Ground-state bootstrap of three planar rotors with antiferromagnetic coupling

The angles φⱼ have period 2π, and nⱼ = −i ∂/∂φⱼ has no cut-off. H = n₁² + n₂² + n₃² + V, with
  V = 2 cos φ₁ + 2 cos φ₂ + 2 cos φ₃ + 2 cos(φ₁ − φ₃) + 2 cos(φ₁ − φ₂) + 2 cos(φ₂ − φ₃).
Bound the ground energy E₀ on both sides.

Bounds, including derived ones, are rounded outwards (lower ones down, upper ones up). Gaps and growth factors come from the printed numbers.

The ground state is invariant under (φ₁, φ₂, φ₃) → (−φ₁, −φ₂, −φ₃), (φ₂, φ₃) → (φ₃, φ₂) and (φ₁, φ₂) → (φ₂, φ₁). For an angle θ, write i[H, θ] = 2κm with [θ, m] = i, and V′ = i[m, V]. The stationarity of m sin tθ is the recursion 2κt⟨m cos tθ m⟩ = ⟨V′ sin tθ⟩ − ½κt³⟨cos tθ⟩. For instance, at t = 1:
  θ = φ₁: κ = 1, m = n₁, V′ = −2 sin φ₁ − 2 sin(φ₁ − φ₃) − 2 sin(φ₁ − φ₂)
    ⟨m cos θ m⟩ = −0.5 − 0.25⟨cos φ₁⟩ − 0.5⟨cos φ₂⟩ − 0.5⟨cos φ₃⟩ + 0.5⟨cos 2φ₁⟩ + 0.5⟨cos(2φ₁ − φ₃)⟩ + 0.5⟨cos(2φ₁ − φ₂)⟩
  θ = φ₁ − φ₃: κ = 2, m = 0.5n₁ − 0.5n₃, V′ = −sin φ₁ + sin φ₃ − 2 sin(φ₁ − φ₃) − sin(φ₁ − φ₂) − sin(φ₂ − φ₃)
    ⟨m cos θ m⟩ = −0.25 − 0.125⟨cos φ₁⟩ − 0.125⟨cos φ₃⟩ − 0.25⟨cos(φ₁ − φ₃)⟩ − 0.125⟨cos(φ₁ − φ₂)⟩ − 0.125⟨cos(φ₂ − φ₃)⟩ + 0.125⟨cos(2φ₁ − φ₃)⟩ + 0.125⟨cos(φ₁ − 2φ₃)⟩ + 0.25⟨cos(2φ₁ − 2φ₃)⟩ + 0.125⟨cos(2φ₁ − φ₂ − φ₃)⟩ + 0.125⟨cos(φ₁ + φ₂ − 2φ₃)⟩

For a real periodic F, H is the local energy ε = (H exp F)/exp F plus a positive form in the operators ∂ⱼ − ∂ⱼF. Take
  F = −0.56 cos φ₁ − 0.56 cos φ₂ − 0.56 cos φ₃ − 0.46 cos(φ₁ − φ₃) − 0.46 cos(φ₁ − φ₂) − 0.46 cos(φ₂ − φ₃)
  ∂₁F = 0.56 sin φ₁ + 0.46 sin(φ₁ − φ₃) + 0.46 sin(φ₁ − φ₂)
  ∂₂F = 0.56 sin φ₂ − 0.46 sin(φ₁ − φ₂) + 0.46 sin(φ₂ − φ₃)
  ∂₃F = 0.56 sin φ₃ − 0.46 sin(φ₁ − φ₃) − 0.46 sin(φ₂ − φ₃)
  ε = −1.1052 + 0.9248 cos φ₁ + 0.9248 cos φ₂ + 0.9248 cos φ₃ + 0.1568 cos 2φ₁ + 0.8684 cos(φ₁ − φ₃) + 0.8684 cos(φ₁ − φ₂) + 0.1568 cos 2φ₂ + 0.8684 cos(φ₂ − φ₃) + 0.1568 cos 2φ₃ + 0.2576 cos(2φ₁ − φ₃) + 0.2576 cos(2φ₁ − φ₂) + 0.2576 cos(φ₁ − 2φ₃) + 0.2576 cos(φ₁ − 2φ₂) + 0.2576 cos(2φ₂ − φ₃) + 0.2576 cos(φ₂ − 2φ₃) + 0.2116 cos(2φ₁ − 2φ₃) + 0.2116 cos(2φ₁ − φ₂ − φ₃) + 0.2116 cos(2φ₁ − 2φ₂) + 0.2116 cos(φ₁ + φ₂ − 2φ₃) + 0.2116 cos(φ₁ − 2φ₂ + φ₃) + 0.2116 cos(2φ₂ − 2φ₃)
A sum of squares proves ε ≥ −2.61, so E₀ ≥ −2.61.

At level L, an operator O combines products of up to L of V's exponentials, and of up to L − 1 with one nⱼ. Every state has ⟨O†O⟩ ≥ 0, and the ground state is stationary and has ⟨O†[H, O]⟩ ≥ 0 too. The least and greatest ⟨H⟩ that they allow bound E₀, by exactly checked semidefinite duals. The gap is from the lower bound to the best trial energy, relative to the zero-point energy, E₀ − min V ≈ 1.78.

L | operators | lower, from ⟨O†O⟩ alone | lower | upper | gap | seconds
1 | 16 | −2.61 | −2.55 | none | 0.19 | 0.2
2 | 94 | −2.241 | −2.2260 | −1.36 | 0.0038 | 2

Trial states give E₀ ≤ −1.44 (a product state) and E₀ ≤ −2.2193 (all |nⱼ| ≤ 9). The bootstrap's upper bound can't pass about −1.93, the ground energy with n shifted by (0.5, 0.5, 0.5), whose commutators are the same. With constraints left out at level 2:

restriction | lower | distance from the best trial energy grows by
no exponential multiplies an nⱼ | −2.268 | ×7.3
only multiples of one term's angle | −2.254 | ×5.2
⟨O†[H, O]⟩ ≥ 0 only at level 1, stationarity kept | −2.239 | ×2.9
no product of two exponentials | −2.270 | ×7.6
no new operator uses φ₁ − φ₃, φ₁ − φ₂ or φ₂ − φ₃ | −2.304 | ×13

The constraints bound other means too. The last two columns are uncertified.

mean of | certified at level 2, with ⟨H⟩ ≤ the trial energy | an optimum of ⟨O†O⟩ ≥ 0 at level 1 | product state
cos(φ₁ − φ₂) | [−0.197, −0.170] | −0.21 | 0.27
cos φ₁ | [−0.311, −0.289] | −0.32 | −0.67
n₁² | [0.218, 0.238] | 0.18 | 0.31
n₁n₂ | [−0.061, −0.043] | −0.048 | 0 within 10⁻⁴

O = cos φ₂ − cos φ₃ + 0.2 cos(φ₁ − φ₃) − 0.2 cos(φ₁ − φ₂) has zero mean, ⟨O[H, O]⟩ ≤ 1.234 and ⟨O²⟩ ≥ 1.381, so E₁ − E₀ ≤ 0.894 (diagonalization gives 0.733).